C⁵⁺ beside a point charge of −1 at a separation of 1, lowest π state: a lower bound from the local energy, built term by term

An electron moves around two fixed point charges on the z axis: A, of charge 6, at z = −0.5, and B, of charge −1, at z = 0.5. Its distances are a from A and b from B. E is the lowest level with angular momentum 1 about the z axis. In atomic units, without the constant Coulomb energy between A and B,
  H = −∇²/2 + V, with V = 1/b − 6/a.
A large variational calculation gives E ≈ −3.67481 (computed), and the continuum for this symmetry starts at 0. The task is to prove a lower bound without a basis set.

Use the prolate spheroidal coordinates λ = a + b and μ = a − b, and let p = λ² − μ², so that λ ≥ 1, −1 ≤ μ ≤ 1 and V = 14μ/p − 10λ/p. The lowest state is unique and has no nodes beyond those that its symmetry forces, so it is χ times a function of λ and μ, where χ = x + iy. As ∇²χ = 0, ∇²(χf) = χΔf, where Δf = ∇²f + 2∇χ·∇f/χ. Then
  |∇λ|² = 4(λ² − 1)/p, |∇μ|² = 4(1 − μ²)/p, ∇λ·∇μ = 0, Δλ = 16λ/p, Δμ = −16μ/p.

The local energy of φ = χ exp(−S) is
  W = Hφ/φ = V + ΔS/2 − |∇S|²/2.
For any state ψ of this form, integration by parts gives ⟨ψ|H − W|ψ⟩ = ∫|∇ψ − ψ∇φ/φ|²/2 ≥ 0, so E ≥ inf W (Barta's inequality). Here S must be finite inside the region. It may have cusps, but no kink across a surface, which would add a delta function to W. W is concave in the coefficients of S, so optimizing them is a convex problem with one constraint for each configuration, and only a few constraints are active. Adding a multiple of f to S changes W at the rate Δf/2 − ∇S·∇f. It can raise the best bound by at most its coefficient times the sum of these rates, weighted by the active constraints' Lagrange multipliers. Limits are for ε → 0⁺. Where W diverges, the constraint is that its leading coefficient is not negative, and the rates are those of that coefficient. The rates use the printed coefficients. Multipliers and optimized values are only computed. The multipliers add up to 1, apart from those where W diverges, and negligible ones are left out. “Proved” means that W ≥ the bound, with its denominators cleared, was verified rigorously for all configurations by Bernstein subdivision. Proved bounds are rounded down, and the gaps and their percentages come from the bounds and E as printed.

Start with S = αλ + βμ, for which
  W = −2α²(λ² − 1)/p − 2β²(1 − μ²)/p + 2(4α − 5)λ/p + 2(7 − 4β)μ/p.
With β = 1.6 and α = 1.425, E ≥ −4.07 is proved, which leaves a gap of 0.40 to the computed E.
At the optimum, the active constraints are:
  (1) λ = 1/ε + 1, μ = 0 (far away, in the midplane): W → −2α², multiplier 0.67
  (2) λ = 1, μ = −0.56 (between A and B, 0.22 from A): W = −2β² + 5000α/429 + 2800β/429 − 11150/429, multiplier 0.33
Constraint (1) lies on λ = 1/ε + 1, where
  W → −2α².

Each new term comes from a scan of simple ones, with constants sized from the variational wave function. Every candidate in turn is added, with all the coefficients roughly optimized, and one is picked by how much of the gap it closes, with a penalty for a long Δf. The other candidates shown are sampled afterwards, favouring those that gain, but leaving out any that beat it or nearly tie. Pairs of the candidates shown are tried too, though some may be skipped. A pair is kept only if it looks clearly better than those tried that include the term picked and have no tiny coefficient. The search also tries dropping a term that it added earlier, or changing any constant in it. These tries are reported only when they are adopted.

Round 1. About 50 candidates are tried for a term γf, including these:
  f = ln(3 − μ²), Δf = (8(5μ² − 1)/(3 − μ²) + 16(μ⁴ − μ²)/(3 − μ²)²)/p.
  f = ln(2 + λ² − μ²), Δf = (16(λ² − μ² − λ⁴ + μ⁴)/(2 + λ² − μ²)² − 8(2 − 5λ² − 5μ²)/(2 + λ² − μ²))/p.
  f = λ², Δf = 8(5λ² − 1)/p. It makes ε²W → −8γ² at λ = 1/ε + 1, μ = 0, so γ = 0.
  f = ln(λ), Δf = 4(1/λ² + 3)/p.
  f = ln(2 + λ + μ), Δf = (16(λ − μ)/(2 + λ + μ) + 4(μ² − λ²)/(2 + λ + μ)²)/p.
With all the coefficients optimized again:
  f | rates at (1), (2) | weighted sum | best γ | bound
  ln(3 − μ²) | 0, −1.8 | −0.59 | −0.050 | −4.03
  ln(2 + λ² − μ²) | 0, 6.9 | 2.3 | 0.13 | −3.84
  ln(λ) | 0, 12 | 4.0 | 0.11 | −3.73
  ln(2 + λ + μ) | 0, 4.5 | 1.5 | 0.34 | −3.76
Keep ln(λ), so that S = αλ + βμ + γ ln(λ).
With γ = 0.11, β = 1.58 and α = 1.366, E ≥ −3.732 is proved, which leaves a gap of 0.057.
At the optimum, the active constraints are:
  (1) λ = 1.74, μ = −0.55 (0.60 from A): multiplier 0.86
  (2) λ = 1/ε + 1, μ = 0 (far away, in the midplane): W → −2α², multiplier 0.14

Round 2. About 45 candidates are tried for a term δf, including these:
  f = ln(10 + λ − μ), Δf = (16(λ + μ)/(10 + λ − μ) + 4(μ² − λ²)/(10 + λ − μ)²)/p.
  f = μ²/(0.3 + μ²), Δf = (8(1 − 5μ²)/(0.3 + μ²) + 8(9μ⁴ − 5μ²)/(0.3 + μ²)² + 32(μ⁴ − μ⁶)/(0.3 + μ²)³)/p.
  f = 1/(3 + μ), Δf = (16μ/(3 + μ)² + 8(1 − μ²)/(3 + μ)³)/p.
  f = 1/(3 − μ), Δf = (8(1 − μ²)/(3 − μ)³ − 16μ/(3 − μ)²)/p.
  f = λμ, Δf = 0.
  f = μ²/λ, Δf = 8(1/λ − μ²/λ³ − 6μ²/λ)/p.
With all the coefficients optimized again:
  f | rates at (1), (2) | weighted sum | best δ | bound
  ln(10 + λ − μ) | 0.057, 0 | 0.049 | 0.80 | −3.720
  μ²/(0.3 + μ²) | −0.85, 0 | −0.73 | −0.019 | −3.718
  1/(3 + μ) | 0.070, 0 | 0.060 | 0.40 | −3.709
  1/(3 − μ) | 0.023, 0 | 0.020 | 2.0 | −3.691
  λμ | −0.48, 0 | −0.41 | no gain (meaning under about 1% of what is left to gain)
  μ²/λ | 0.68, 0 | 0.58 | 0.027 | −3.716
Keep 1/(3 − μ), so that S = αλ + βμ + γ ln(λ) + δ/(3 − μ).
With δ = 2.03, γ = 0.11, β = 1.433 and α = 1.3586, E ≥ −3.6916 is proved, which leaves a gap of 0.017.
At the optimum, the active constraints are:
  (1) λ = 1.75, μ = −0.58 (0.59 from A): multiplier 0.83
  (2) λ = 1/ε + 1, μ = 0 (far away, in the midplane): W → −2α², multiplier 0.14
  (3) λ = 1.7, μ = 0.9 (0.40 from B): multiplier 0.03

Round 3. About 40 candidates are tried for a term ηf, including these:
  f = 1/λ, Δf = −8(1/λ³ + 1/λ)/p.
  f = ln(0.1 + μ²), Δf = (8(1 − 5μ²)/(0.1 + μ²) + 16(μ⁴ − μ²)/(0.1 + μ²)²)/p.
  f = μ²/(0.3 + μ²).
  f = ln(2 + λ²), Δf = (8(5λ² − 1)/(2 + λ²) + 16(λ² − λ⁴)/(2 + λ²)²)/p.
  f = ln(0.3 + μ²), Δf = (8(1 − 5μ²)/(0.3 + μ²) + 16(μ⁴ − μ²)/(0.3 + μ²)²)/p.
With all the coefficients optimized again:
  f | rates at (1), (2), (3) | weighted sum | best η | bound
  1/λ | 0.29, 0, 0.27 | 0.25 | 0.050 | −3.6790
  ln(0.1 + μ²) | −1.6, 0, −8.5 | −1.6 | −0.00037 | −3.6905
  μ²/(0.3 + μ²) | −0.93, 0, −2.0 | −0.83 | −0.00093 | −3.6903
  ln(2 + λ²) | 0.45, 0, 0.81 | 0.40 | 0.035 | −3.6768
  ln(0.3 + μ²) | −0.37, 0, −6.9 | −0.51 | −0.0014 | −3.6904
Keep ln(2 + λ²), so that S = αλ + βμ + γ ln(λ) + δ/(3 − μ) + η ln(2 + λ²).
With η = 0.035, δ = 2.04, γ = 0.065, β = 1.432 and α = 1.3559, E ≥ −3.677 is proved, which leaves a gap of 0.0022.
At the optimum, the active constraints are:
  (1) λ = 2.37, μ = −0.58 (0.90 from A): multiplier 0.718
  (2) λ = 1.35, μ = −0.58 (0.39 from A): multiplier 0.24
  (3) λ = 1/ε + 1, μ = 0 (far away, in the midplane): W → −2α², multiplier 0.02
  (4) λ = 1.4, μ = 0.9 (0.25 from B): multiplier 0.02
  (5) λ = 2.4, μ = 0.9 (0.75 from B): multiplier 0.002

Round 4. About 35 candidates are tried for a term ζf, including these:
  f = 1/(3 + μ).
  f = 1/(1.2 + μ), Δf = (16μ/(1.2 + μ)² + 8(1 − μ²)/(1.2 + μ)³)/p.
  f = 1/λ², Δf = −8(3/λ⁴ + 1/λ²)/p.
  f = μ⁴, Δf = 16(3μ² − 7μ⁴)/p.
  f = μ²/λ.
With all the coefficients optimized again:
  f | rates at (1), (2), (3), (4), (5) | weighted sum | best ζ | bound
  1/(3 + μ) | 0.022, 0.078, 0, 0.51, 0.12 | 0.045 | 0.030 | −3.67565
  1/(1.2 + μ) | 1.9, 6.8, 0, 1.8, 0.41 | 3.0 | 0.000096 | −3.67657
  1/λ² | 0.531, −1.34, 0, −1.02, 0.568 | 0.040 | no gain
  μ⁴ | 0.95, 3.4, 0, −19, −4.3 | 1.1 | 0.00063 | −3.67617
  μ²/λ | 0.34, 0.63, 0, −10, −0.81 | 0.19 | 0.0015 | −3.67667
Keep 1/(3 + μ), so that S = αλ + βμ + γ ln(λ) + δ/(3 − μ) + η ln(2 + λ²) + ζ/(3 + μ).
With ζ = 0.03, η = 0.035, δ = 2.01, γ = 0.06473, β = 1.43985 and α = 1.35567, E ≥ −3.67569 is proved, which leaves a gap of 0.00088.

In all, S = 1.35567λ + 1.43985μ + 0.06473 ln(λ) + 2.01/(3 − μ) + 0.035 ln(2 + λ²) + 0.03/(3 + μ)
gives E ≥ −3.67569. The gap is 0.22% of the first one, and 0.024% of the binding energy. Optimized, all the terms give −3.67565, and leaving out one that was added earlier would give:
  without ln(λ): −3.737
  without 1/(3 − μ): −3.695
  without ln(2 + λ²): −3.6898